Gap of a frustration-free condensate with 4 modes

N bosons with annihilators a, b, c, d have the Hamiltonian H/N, where H = 2B₁†B₁ + B₂†B₂ + B₃†B₃ + 2B₄†B₄ + 2B₅†B₅ + B₆†B₆ + B₇†B₇ and
B₁ = a² − ac
B₂ = a² − c²
B₃ = a² − cd
B₄ = ab − b²
B₅ = ab − c²
B₆ = ac − d²
B₇ = bd − d²
Bound the least nonzero level Δ as N → ∞.

All bounds are rounded outwards (lower ones down, upper ones up). The percentage width comes from the printed bounds.

H is a sum of positive terms hᵢⱼ, one for each pair of particles. On monomials in the creation operators it acts by differentiation, and is an integer matrix. Two particles: H = [[8,0,−2,0,0,−2,−1,0], [0,4,0,−4,0,−4,0,0], [−4,0,3,0,0,0,0,−2], [0,−2,0,4,0,0,0,0], [0,0,0,0,1,0,0,−2], [−2,−2,0,0,0,6,0,0], [−2,0,0,0,0,0,1,0], [0,0,−1,0,−1,0,0,4]] on a²,ab,ac,b²,bd,c²,cd,d²; and H = 0 on any other pair. So a pair term has norm at most 10.595.

Upper bounds. A condensate φ on which every B vanishes has zero energy. Move one boson to an eigenvector of the weighted sum of ∇B∇Bᵀ/|φ|². That state is an eigenstate of H/N up to an error of order 1/√N, so each nonzero eigenvalue x is at least Δ. For example, by amplitudes a:b:c:d,
1:1:1:1 has [[15,0,−11,−4], [0,5,−4,−1], [−11,−4,16,−1], [−4,−1,−1,6]]/4, x(16x³ − 168x² + 456x − 355) = 0, so Δ ≤ 1.4257.

Lower bounds. H² sums products of pair terms that coincide (≥ 0), share one particle (T) or are disjoint (R ≥ 0). If T + tR ≥ κH for n particles and some fixed t, averaging over the n-subsets of N particles gives T + tR(n − 3)/(N − 3) ≥ κH(N − 2)/(n − 2). For large N the left side is at most H², so Δ ≥ κ/(n − 2).

Lower bounds on Δ as n grows. Knabe's version uses only the n-particle gap ε and the pair term's norm, and the other columns are κ/(n − 2):
n | largest matrix | gap ε of H ≥ | Knabe (ε − 10.595)/(n − 2) | t = 0 | t = 1 | t = 100 | seconds
3 | 20 | 0.8941 | none | fails (≈ −2.6) | fails (≈ −2.6) | fails (≈ −2.6) | 0.02
4 | 35 | 2.289 | none | fails (≈ −1.2) | fails (≈ −0.65) | 1.14 | 0.03
5 | 56 | 3.636 | none | fails (≈ −0.46) | 0.00218 | 1.383 | 0.04
7 | 120 | 6.613 | none | 0.0134 | 0.523 | 1.408 | 0.07
10 | 286 | 11.11 | 0.0643 | 0.290 | 0.853 | 1.4160 | 0.4

So 1.4160 ≤ Δ ≤ 1.4257, a width of 0.68% of the upper bound. A worst state (uncertified) at n = 10, t = 100 has mean composition 23:29:23:25%, against 25:25:25:25% for the best condensate above.